Josephson array at offset charge 2/5 on the pyrochlore lattice: moment bootstrap

On the infinite pyrochlore lattice (corner-sharing tetrahedra), each site has a phase θ and an integer charge n = −i∂/∂θ. A site has 6 neighbours. With ν = n − 2/5 and θ_ij = θ_i − θ_j,
H = ½ Σ ν_i² − (1/3) Σ_⟨ij⟩ cos θ_ij.
Bound the ground-state energy per site, e.

Bounds and proved ranges are rounded outwards (lower ends down, upper ends up). Gaps come from the rounded bounds.

A first lower bound is an uncertainty relation. Let C + iS = (1/3) Σ_j exp i(θ − θ_j) around a site, so that C² + S² ≤ 4. For A = ν − i(0.4)S, A†A ≥ 0 reads ν² ≥ 0.4C − 0.16S². A site's energy is at least ½ν² − ½C ≥ 0.08C² − 0.3C − 0.32, so e ≥ −0.60125. Using instead ν² ≥ 0.16 and C ≤ 2 gives −0.92.

Trial states give the upper bounds −0.339 from a mean-field product with ⟨n⟩ = 0.42 and |⟨exp iθ⟩| = 0.77; −0.347 from a product of clusters of 4 sites.

The bootstrap works with the moments of a large periodic lattice's ground state, which stays a ground state when averaged over the space group, complex conjugation and the global phase. Let 1 be a neighbour of site 0, with a prime for another such neighbour, and average over the choices. Products are Weyl-ordered. Then
e = ½⟨ν²⟩ − ⟨cos(θ₀ − θ₁)⟩.
Minimizing this under constraints that the ground state obeys gives a lower bound. For any operators O, the matrix ⟨O†O′⟩ is positive (positivity), and ⟨[H, O]⟩ = 0 (stationarity). As no O can lower the energy, the matrix G(O, O′) = ½⟨O†[H, O′] + O′†[H, O]⟩ is positive too (stability). For example,
⟨[H, ν₀ exp i(θ₀ − θ₁)]⟩ = −1/6 − (5/6)⟨cos(θ₁ − θ₁′)⟩ − ⟨ν₀ν₁ cos(θ₀ − θ₁)⟩ + ⟨ν₀² cos(θ₀ − θ₁)⟩ + (1/6)⟨cos(2θ₀ − 2θ₁)⟩ + (5/6)⟨cos(2θ₀ − θ₁ − θ₁′)⟩ = 0
G(exp(iθ), exp(iθ)) = 1/2 + ⟨ν⟩
G(exp(−iθ), exp(−iθ)) = 1/2 − ⟨ν⟩
G(exp i(θ₀ − θ₁), exp i(θ₀ − θ₁)) = 1

The first rung is positivity for the operators 1, ν₀, and ν_j and exp ±iθ_0j for the 6 neighbours j of site 0. Later rungs add stationarity and stability, which grow with the moments in use, and these groups of operators (not counting any that the first rung has):
phases (25 operators): exp iθ within two steps
far (66 operators): ν and exp iθ_ij on bonds with an end within one step
two-step (66 operators): exp iθ_ik for two-step paths ijk that contain site 0
doubles (12 operators): exp 2iθ_ij on bonds at site 0
kicks (76 operators): exp iθ_i times 1, ν_i, ν_j or exp iθ_ij, and adjoints, on the same bonds
currents (24 operators): ν_i exp ±iθ_ij there
integers: ⟨O†N(N − 1)O′⟩ is positive for phase factors O, as N = n₀ or n₀ + n_j is a whole number
Each dual certificate is checked in interval arithmetic. Its residual is controlled by a priori bounds from ⟨ν²⟩ ≤ 2.2, which holds because e is at most the energy of n = 0.

Each row keeps the earlier constraints. Where there was a choice, the first column shows the gap that each candidate would leave, and the best was taken. Gaps to −0.347 are relative to the best trial state's gain over the state n = 0, which is 0.08 + 0.347 = 0.427.
gap if added | added | moments | largest matrix | e ≥ | gap | seconds (other candidates excluded)
– | first rung | 16 | 20 | −0.477 | 30% | 0.01
phases 30%, far 27%, two-step 25%, doubles 22%, kicks 18%, currents 18%, integers 30%, stationarity 30%, stability 30% | kicks | 56 | 38 | −0.423 | 18% | 0.05
phases 18%, far 15%, two-step 16%, doubles 18%, currents 18%, integers 18%, stationarity 18%, stability 18% | far | 135 | 86 | −0.412 | 15% | 0.2
phases 15%, two-step 15%, doubles 15%, currents 14%, integers 15%, stationarity 15%, stability 15% | currents | 192 | 110 | −0.407 | 14% | 0.3
phases 14%, two-step 13%, doubles 12%, integers 14%, stationarity 13%, stability 14% | doubles | 227 | 122 | −0.399 | 12% | 0.4
phases 12%, two-step 12%, integers 12%, stationarity 12%, stability 12% | two-step | 423 | 176 | −0.397 | 12% | 2
phases 12%, integers 11%, stationarity 12%, stability 12% | integers | 798 | 176 | −0.396 | 11% | 2
phases 11%, stationarity 11%, stability 11% | stationarity | 798 | 176 | −0.396 | 11% | 2
phases 11%, stability 11% | phases | 798 | 176 | −0.396 | 11% | 2
– | stability | 872 | 176 | −0.396 | 11% | 2
The last rung has 43 stationarity equations. Its gap is 15% without currents, 13% without far, 12% without two-step, 12% without doubles, 12% without integers and still 11% without any one of stationarity, kicks, stability or phases.

Some optimal moments of the first and last rungs follow. They are uncertified, and quantities at an optimum use their unrounded values. Extremizing a moment on the last rung, with the energy held below the best trial state's, proves a range for it. A dash marks a first-rung moment that isn't in e.
moment | first rung | last rung | proved range
⟨ν⟩ | – | −0.004 | −0.14 to 0.16
⟨ν²⟩ | 0.40 | 0.52 | 0.43 to 0.71
⟨cos(θ₀ − θ₁)⟩ | 0.67 | 0.66 | 0.56 to 0.70
⟨ν₀ν₁⟩ | – | −0.06 | −0.12 to 0.04
⟨cos(2θ₀ − 2θ₁)⟩ | – | 0.18 | 0.09 to 0.23
The mean charge ⟨n⟩ = ⟨ν⟩ + 2/5 is strictly between 0 and 1, which excludes a Mott insulator of integer filling. In all, −0.396 ≤ e ≤ −0.347. Fitted to the last rung's moments, the operator A ≈ ν₀ + 0.0044 − 0.29i Σ_j sin θ_0j + 0.046i Σ_j sin 2θ_0j has ⟨A†A⟩ = 0.0092 before rounding, against 0.52 for its first term alone, so its square is a nearly tight constraint.

With kicks, far, currents, doubles and two-step added, at other Josephson couplings:
factor | e ≥ | trial state's e | ⟨ν⟩
1/4 | −0.019 | 0.040 | −0.34 to 0.34
1/2 | −0.109 | −0.070 | −0.28 to 0.28
2 | −1.108 | −1.069 | −0.28 to 0.28
4 | −2.704 | −2.607 | −0.44 to 0.44